Vibrational levels v = 0 to 6 of ²⁷Al¹⁰B

The ³Σ⁻ state of ²⁷Al¹⁰B, not rotating and with electron spin ignored, is modelled in cm⁻¹ on the whole line by

H = −5.194 d²/dx² + V, V = 17780y² − 200y⁴ + 100y⁵ + 900y⁶, y = 1 − e⁻ˣ < 1.

Here x = 1.5(r − 2.045) for a bond length r in Å, and the reduced mass 7.3028 u gives the kinetic coefficient K = 5.194. V was fitted to B3LYP/def2-TZVPP energies from 1.76 to 2.58 Å (rms error 1 cm⁻¹ about its unrounded minimum) and made to keep a single well outside that range; the rounded numbers define H.

Enclose the eigenvalues E₀ < … < E₆. Could a single Morse curve have these 7 levels? All claims are about this model, not about experiment.

Bounds, including derived ones and any figure marked "at least", are rounded outwards (lower ones down, upper ones up). Unless stated otherwise, widths and differences come from the printed numbers.

A lower bound on E₆ from a trial function needs one on E₇ first. The Morse curve M = 17800y² − 7 lies under V, since V − M ≈ 7 − 20y² − 200y⁴ + 100y⁵ + 900y⁶ is never negative for y ≤ 1 (Sturm's theorem). Its levels, 608.1224(v + ½) − 5.194(v + ½)² − 7, are lower bounds by the min–max principle: E₀ ≥ 295.7, E₁ ≥ 893.4, E₂ ≥ 1480.8, E₃ ≥ 2057.8, E₄ ≥ 2624.3, E₅ ≥ 3180.5, E₆ ≥ 3726.3 and E₇ ≥ 4261.7.

As trial functions take φ_v = exp(−(58.007 − v)x − 58.504e⁻ˣ) L_v^(116.014 − 2v)(117.008e⁻ˣ), with L a Laguerre polynomial. They are the eigenfunctions of a Morse curve close to 17778(y + 5.13×10⁻⁵)², and their mean energies ε and variances σ² are rational. Kato's inequalities, ε − σ²/(β − ε) ≤ E_v ≤ ε + σ²/(ε − α) for E_(v−1) ≤ α < ε < β ≤ E_(v+1), pass each level's best bound so far to its neighbour. Going down, the first step is 3730.762527 − 1.1291/(4261.7 − 3730.762527) for E₆. Going up from E₀ ≤ 302.55645, the first step is 899.827972 + 0.09802/597.271522 for E₁.

v | ε | σ² | lower | upper
0 | 302.556441 | 0.02914 | 302.55639 | 302.55645
1 | 899.827972 | 0.09802 | 899.82780 | 899.82814
2 | 1486.647792 | 0.1746 | 1486.64748 | 1486.64809
3 | 2063.086267 | 0.2364 | 2063.08584 | 2063.08668
4 | 2629.210087 | 0.2851 | 2629.20957 | 2629.21060
5 | 3185.082329 | 0.4449 | 3185.08151 | 3185.08313
6 | 3730.762527 | 1.1291 | 3730.76040 | 3730.76460

Lehmann's method uses all functions at once: if (H − λ)(H − 4261.7) is negative on a j-dimensional space, at least j levels lie between λ and 4261.7, and as at most 7 lie below that, E_(7−j) > λ. Take exp(−(52.007 + k)x − 58.504e⁻ˣ) for k = 0, …, N − 1, which span φ₀ to φ₆ at N = 7. With Ritz values from above, the widths for some of the levels, in parts per million of the fundamental (597.3 cm⁻¹), are as follows. The first row is the table above, and the others are taken before rounding. Only the first row's time includes optimizing the exponents.

functions | E₀ | E₁ | E₃ | E₄ | E₅ | E₆ | time
one each | 0.10 | 0.57 | 1.4 | 1.7 | 2.7 | 7.0 | 800 ms
N = 7 | <0.001 | <0.001 | 0.015 | 0.18 | 0.58 | 3.3 | 8 ms
N = 11 | <0.001 | <0.001 | <0.001 | 0.0064 | 0.12 | 0.63 | 10 ms
N = 15 | <0.001 | <0.001 | <0.001 | <0.001 | <0.001 | <0.001 | 20 ms

To these digits no ε falls below its level, though only that of φ₀ is an upper bound in general. The best of these enclosures for ²⁷Al¹⁰B, rounded outwards, are:

v | E_v | E_v − 2E_(v−1) + E_(v−2)
0 | [302.55639, 302.55640] | –
1 | [899.82791, 899.82792] | –
2 | [1486.64772, 1486.64773] | [−10.45173, −10.45169]
3 | [2063.08622, 2063.08623] | [−10.38133, −10.38129]
4 | [2629.21008, 2629.21009] | [−10.31466, −10.31462]
5 | [3185.08221, 3185.08222] | [−10.25175, −10.25171]
6 | [3730.76179, 3730.76180] | [−10.19257, −10.19253]

A Morse spectrum has equal second differences, so these levels are not one. Extrapolating it from the lowest three gives 15E₂ − 24E₁ + 10E₀ for v = 6. That lies in [3729.40962, 3729.41011], and is too low by at least 1.3 cm⁻¹.

Gaps and ratios use the printed bounds unless stated. Intermediate decimals and uncertified values are each rounded from full precision.